The two lowest ¹S levels of Fe²²⁺, by Lehmann's method

Fe²²⁺ has four electrons around a clamped point nucleus of charge Z = 26. In the continuum, H = Σᵢ(pᵢ²/2 − 26/rᵢ) + Σᵢ<ⱼ 1/rᵢⱼ hartree. The sector ¹S has spin 0, L = 0 and even parity, with multiplets at E₁ ≤ E₂ ≤ …. Enclose E₁ and E₂.

Bounds and ranges are rounded outwards (lower ends down, upper ends up), with c and η rounded up. Gaps and the last table's ranges come from the printed numbers.

For a large nuclear charge Z, first-order perturbation theory gives:
order as Z → ∞ | configuration | energy | at Z = 26
1 | 94.9% 1s²2s² and 5.1% 1s²2p² | −(5/4)Z² + 1.5593Z | −804.46
2 | 94.9% 1s²2p² and 5.1% 1s²2s² | −(5/4)Z² + 1.7906Z | −798.44
3 | 96.4% 1s²2s3s and 3.6% 1s²2p3p | −(85/72)Z² + 1.3030Z | −764.18

Lehmann's method needs a proved count of the ¹S levels below some ρ. Bazley's inequality 1/r₁₂ ≥ P(P r₁₂ P)⁻¹P gives solvable Hamiltonians below H, where P projects on pairs from a set of hydrogenic and compact Slater-type orbitals. All omitted orbitals of each l are lowered to the first of them (marked ≥) and feel no repulsion, so the lowest state that uses one is infinitely degenerate, and caps every bound.
orbitals | states | cap (core + omitted orbitals) | E₁ ≥ | E₂ ≥ | E₃ ≥
no repulsion | – | – | −845 | −845 | −798.056
1s–3s, 2p–3p | 34 | ²S + ≥4s at −760.484 | −811.955 | −807.689 | −770.992
1s–3s, 2p–3p + 5 compact | 463 | ²S + ≥4s at −756.305 | −806.692 | −802.525 | −766.446
1s–4s, 2p–4p + 9 compact | 2758 | ²S + ≥5s at −748.360 | −806.106 | −801.530 | −765.721
1s–4s, 2p–4p + 25 compact | 45453 | ²S + ≥5s at −748.074 | −805.636 | −800.415 | −765.207

From above, 500 Gaussians exp(−Σ aᵢⱼ rᵢ·rⱼ), projected on ¹S, give E₁ ≤ −805.3375 and E₂ ≤ −799.8414. E₁ and E₂ are at least 4.9 apart; E₂ and E₃ are at least 34 apart. So exactly two levels lie below ρ = −765.207.

If (H − x)(H − ρ)/(H + c) is negative on a j-dimensional trial space, with H + c > 0, at least j levels lie between x and ρ. For normalized Ritz vectors ψᵢ with values Uᵢ, the inverse is needed only on Rᵢ = (H − Uᵢ)ψᵢ, and only from above (Goerisch). Split H into kinetic and potential energy, T + V. In this sector H ≥ −805.636, so a dilation gives 0.82T + V ≥ −805.636/0.82. Hence H + c ≥ 0.18(T + 400) for c = 1055 ≥ 0.18 × 400 + 805.636/0.82. Heat kernels then give a matrix η ≥ ⟨Rᵢ,(T + 400)⁻¹Rⱼ⟩. As (ρ + c)/0.18 ≤ 1610, level i loses about 1610ηᵢᵢ/(ρ − Uᵢ) while that is well below the spacings. Otherwise a higher vector's loss can drag down the levels beneath it. The proved bounds solve the whole 2×2 problem, in ball arithmetic.
15 Gaussians (2.7 s):
  U₁ = −803.120, ‖R₁‖² = 126000, η₁₁ = 1.57, proved E₁ ≥ −894.6
  U₂ = −795.877, ‖R₂‖² = 127000, η₂₂ = 3.00, proved E₂ ≥ −854.5
50 Gaussians (9.9 s):
  U₁ = −805.214, ‖R₁‖² = 34000, η₁₁ = 0.104, proved E₁ ≥ −812.49
  U₂ = −799.517, ‖R₂‖² = 39900, η₂₂ = 0.277, proved E₂ ≥ −808.66
180 Gaussians (71 s):
  U₁ = −805.331, ‖R₁‖² = 7270, loss ≈ 1610 × 0.00586/40.1 = 0.24, proved E₁ ≥ −805.568
  U₂ = −799.828, ‖R₂‖² = 12300, loss ≈ 1610 × 0.0142/34.6 = 0.66, proved E₂ ≥ −800.485
500 Gaussians (620 s):
  U₁ = −805.3375, ‖R₁‖² = 3050, loss ≈ 1610 × 3.93×10⁻⁴/40.1 = 0.016, proved E₁ ≥ −805.3533
  U₂ = −799.8414, ‖R₂‖² = 2900, loss ≈ 1610 × 0.00107/34.6 = 0.050, proved E₂ ≥ −799.8909

Lower bounds with 500 Gaussians, and gaps relative to binding energies of about 71.0 and 65.5:
method | E₁ | E₂
comparison Hamiltonian | −805.636 (0.42%) | −800.415 (0.88%)
Lehmann without the weight 1/(H + c) | −886.0 (114%) | −878.9 (121%)
one vector, ρ = the next comparison level | −805.445 (0.15%) | −799.8909 (0.076%)
one vector, ρ = the bound just proved for the level above | −805.4349 (0.14%) | −799.8909 (0.076%)
both vectors together | −805.3533 (0.022%) | −799.8909 (0.076%)
For E₁, moving ρ from −800.415 to −765.207 by including the higher vector narrows the gap by a factor of 6.8.

The ¹S continuum starts at the lowest ²S level of Fe²³⁺, which a separate calculation puts in [−734.317, −734.315]. The best enclosures follow, with each binding energy also written as 264.5/ν². The last two columns are the trial states', and uncertified.
i | Eᵢ | Eᵢ − E₁ | binding | ν | ⟨Σrᵢ⟩ | repulsion
1 | [−805.3533, −805.3375] | 0 | [71.020, 71.039] | [1.92958, 1.92985] | 0.603 | 38.78
2 | [−799.8909, −799.8414] | [5.446, 5.512] | [65.524, 65.576] | [2.00835, 2.00916] | 0.543 | 43.75